Stark shift of 3-cyanopyrrole at 1 kV/cm

Treat 3-cyanopyrrole (SMILES N#Cc1cc[nH]c1) as a rigid rotor with principal axes a, b and c, ignoring nuclear spin. Its calculated dipole (B3LYP/def2-SVPD) is 6.4 D along the a axis and 1.15 D along the b axis. With no angular momentum about the field, a state is a function of the field's direction n = (x, y, z) in the frame (a, b, c). In GHz, with its rounded rotational constants, a coupling of 0.5034 per D·kV/cm and L = −i n×∇ on the unit sphere,

H = 8.99 L_x² + 1.93 L_y² + 1.59 L_z² − 3.22x − 0.58y.

Bound its lowest eigenvalue E, and how well 1 kV/cm orients the dipole. All claims are about this model, not about experiment.

Bounds, including derived ones and any figure marked "at least", are rounded outwards (lower ones down, upper ones up), and the field term's minimum is rounded down. Gaps and percentages come from the printed bounds.

The field term alone gives E ≥ −3.27182. To use the kinetic energy, take Barta's bound E ≥ min Hψ/ψ with ψ = exp(k·n). The linear part of this local energy is (3.52k_x − 3.22)x + (10.58k_y − 0.58)y, when k_z = 0, and the rest is −8.99(n×k)_x² − 1.93(n×k)_y² − 1.59(n×k)_z². Cancelling the linear part, with k ≈ (0.915, 0.0548, 0), proves E ≥ −1.643. The better choice k = (0.66, 0.05, 0) has

Hψ/ψ ≈ −0.8968x − 0.051y − 0.004x² + 0.1049xy − 0.6926y² − 0.8632z².

Add 0.864(x² + y² + z² − 1), which is zero, and complete the squares:

0.86(x + 0.06101y − 0.5214)² + 0.1682(y + 0.01104)² + 0.000817z² − 1.0978.

Done in exact fractions, this gives E ≥ −1.098.

From above, k = (0.78, 0.05, 0) has |⟨n⟩| = coth 2|k| − 1/(2|k|) = 0.452065, with |k| = 0.781601, and energy (0.452065/0.781601)(1.76·0.78² + 5.29·0.05² − 3.22·0.78 − 0.58·0.05). Hence E ≤ −0.8424.

For a convergent ladder, keep the spherical harmonics up to J, and within the rest replace the field term by its minimum, about −3.27182. That lowers H and leaves only shell J + 1 coupled; higher shells lie above 1.59(J + 2)(J + 3) − 3.27182. At J = 0 the coupled levels solve E = −3.22²/[3(0.248 − E)] − 0.58²/[3(7.308 − E)], the rest of shell 1 lies at 7.648, and the bound is the least of all these.

J | lower | Ritz (upper) | gap/|E| | time
0 | −1.8 | 0 | 212% | 4 ms
1 | −0.866 | −0.808 | 6.8% | 5 ms
2 | −0.84885 | −0.84831 | 0.064% | 6 ms
3 | −0.8487641 | −0.8487624 | 0.00020% | 6 ms
4 | −0.84876393 | −0.84876392 | 1.2×10⁻⁶% | 20 ms

So the exponentials miss E by 29% from below and 0.75% from above, and the ladder passes them at J = 1 and J = 2. Second-order perturbation theory, −(3.22²/3.52 + 0.58²/10.58)/3 = −0.992, is too low by at least 0.14. Harmonic libration about the field, with quanta 3.226 and 3.752, gives half their sum less 3.27182, or 0.2172, too high by at least 1.0. Taken alone, the dipole along a gives [−0.83997, −0.83996] and the dipole along b gives [−0.010592, −0.010591]; their sum is too low by at least 0.0017.

E is concave in the field, and its slope against the relative field is −√(3.22² + 0.58²)⟨cos⟩, for the angle between dipole and field. At 0.99 and 1.01 kV/cm it is at least −0.833918 and −0.863697, against at most −0.848763 midway. So (−0.833918 + 0.848763)/0.01 ≤ √(3.22² + 0.58²)⟨cos⟩ ≤ (−0.848763 + 0.863697)/0.01, and for 3-cyanopyrrole ⟨cos⟩ lies in [0.4537, 0.4565]. The last Ritz state has ⟨n⟩ = (0.457, 0.03, 0), uncertified, for a dipole along (0.984, 0.177, 0). The next eigenvalue of this H, 3.52 above E without a field, lies in [3.954842, 3.954843] by the last row's matrices, which is 4.80360 to 4.80361 above it.

Gaps and ratios use the printed bounds unless stated. Intermediate decimals and uncertified values are each rounded from full precision. The comparisons with E use the table's best bounds, which are tighter than the worked exponentials'.